Sharing the kinetic energy among the terms of the potential 10r + 4r³ + r⁴

In the continuum in three dimensions, H = −∇² + V(r) (ħ = 1, mass ½), with V(r) = 10r + 4r³ + r⁴. Bound the lowest level E for ℓ = 0, ℓ = 2 and ℓ = 4 by splitting H into three one-term problems. Errors, in brackets, are relative to the kinetic energy.

Bounds are rounded outwards (lower ones down, upper ones up), and the scaled levels ε are rounded down. Errors come from the printed numbers.

Give each term a share x of T = −∇². The lowest level of a sum is at least the sum of the lowest levels, which by scaling are 10^(2/3) x^(1/3) ε for 10r, 4^(2/5) x^(3/5) ε for 4r³ and x^(2/3) ε for r⁴. Each ε is the level for coefficients of unit size. It depends on λ, where the centrifugal term is (λ² − ¼)/r². Validated node counts bound ε from below. The best shares make ⟨T⟩ equal in the pieces' own ground states. Next, λ²/r² can have its own shares y, so that a piece's kinetic part is proportional to x(−d²/dr² − 1/(4r²)) + yλ²/r², and its own λ is λ√(y/x). The best y make the pieces agree on ⟨1/r²⟩ too. Moments are uncertified, as is a piece's slack, which is its energy in the true state minus its lowest level. Errors are measured from the middle of the true level's interval.

For ℓ = 0, λ = 0.5, and the true level has 12.95582 < E < 12.95583, ⟨T⟩ ≈ 5.47 and ⟨1/r²⟩ ≈ 7.38. With ε = 2.3381, 3.45056 and 3.79967, equal shares give 7.5247 + 3.1077 + 1.8267, or E ≥ 12.45 (9.2%), and ⟨T⟩ ≈ 7.52, 5.59 and 3.65. Shares 0.542, 0.357 and 0.101 give 8.8484 + 3.2383 + 0.8241, or E ≥ 12.910 (0.84%), with ⟨T⟩ ≈ 5.44, 5.44 and 5.44, and ⟨1/r²⟩ ≈ 7.85, 6.86 and 6.57. With both kinds of share:
term | x | y | own λ | ε | level | ⟨1/r²⟩ | share of slack
10r | 0.51 | 0.6121 | 0.54777 | 2.39154 | 8.8689 | 7.39 | 53%
4r³ | 0.38 | 0.308 | 0.45015 | 3.32092 | 3.2356 | 7.38 | 23%
r⁴ | 0.11 | 0.0799 | 0.42613 | 3.57536 | 0.8208 | 7.39 | 24%
This sums to E ≥ 12.925 (0.56%), so y removes 33% of the error. The radial function exp(−½(r/b)²) has ⟨H⟩ ≈ 1.5/b² + 11.2838b + 9.02703b³ + 3.75b⁴. At b = 0.524 that is 5.46297 + 5.91271 + 1.29879 + 0.28272, so E ≤ 12.9572 (0.025%).

For ℓ = 2, λ = 2.5, and the true level has 27.53610 < E < 27.53611, ⟨T⟩ ≈ 13.0 and ⟨1/r²⟩ ≈ 1.47. With ε = 4.24818, 9.14901 and 10.8424, equal shares give 13.672 + 8.240 + 5.212, or E ≥ 27.12 (3.2%), and ⟨T⟩ ≈ 13.7, 14.8 and 10.4. Shares 0.361, 0.466 and 0.173 give 14.0402 + 10.0746 + 3.3663, or E ≥ 27.481 (0.42%), with ⟨T⟩ ≈ 13.0, 13.0 and 13.0, and ⟨1/r²⟩ ≈ 1.54, 1.44 and 1.41. With both kinds of share:
term | x | y | own λ | ε | level | ⟨1/r²⟩
10r | 0.28 | 0.394 | 2.9656 | 4.63052 | 14.0610 | 1.47
4r³ | 0.51 | 0.447 | 2.3405 | 8.66518 | 10.0726 | 1.47
r⁴ | 0.21 | 0.159 | 2.1753 | 9.58912 | 3.3879 | 1.47
This sums to E ≥ 27.521 (0.12%), so y removes 73% of the error. The radial function r² exp(−½(r/b)^2.1) has ⟨H⟩ ≈ 3.919511/b² + 17.09078b + 24.29684b³ + 12.4414b⁴. At b = 0.549 that is 13.00431 + 9.38284 + 4.02038 + 1.13021, so E ≤ 27.5378 (0.013%).

For ℓ = 4, λ = 4.5, and the true level has 42.53163 < E < 42.53164, ⟨T⟩ ≈ 21.3 and ⟨1/r²⟩ ≈ 0.851. With ε = 5.79442, 15.5358 and 19.3012, equal shares give 18.648 + 13.992 + 9.279, or E ≥ 41.91 (2.9%), and ⟨T⟩ ≈ 18.6, 25.2 and 18.6. Shares 0.273, 0.507 and 0.22 give 17.4474 + 17.9954 + 7.0340, or E ≥ 42.476 (0.26%), with ⟨T⟩ ≈ 21.3, 21.3 and 21.3, and ⟨1/r²⟩ ≈ 0.881, 0.844 and 0.831. With both kinds of share:
term | x | y | own λ | ε | level | ⟨1/r²⟩
10r | 0.19 | 0.292 | 5.5786 | 6.54633 | 17.46824 | 0.852
4r³ | 0.54 | 0.498 | 4.3215 | 14.9442 | 17.97765 | 0.851
r⁴ | 0.27 | 0.21 | 3.9686 | 16.9404 | 7.07673 | 0.852
This sums to E ≥ 42.5226 (0.042%), so y removes 84% of the error. The radial function r⁴ exp(−½(r/b)^2.2) has ⟨H⟩ ≈ 7.070315/b² + 20.27361b + 37.632668b³ + 21.39705b⁴. At b = 0.576 that is 21.31051 + 11.67760 + 7.19171 + 2.35529, so E ≤ 42.5352 (0.017%).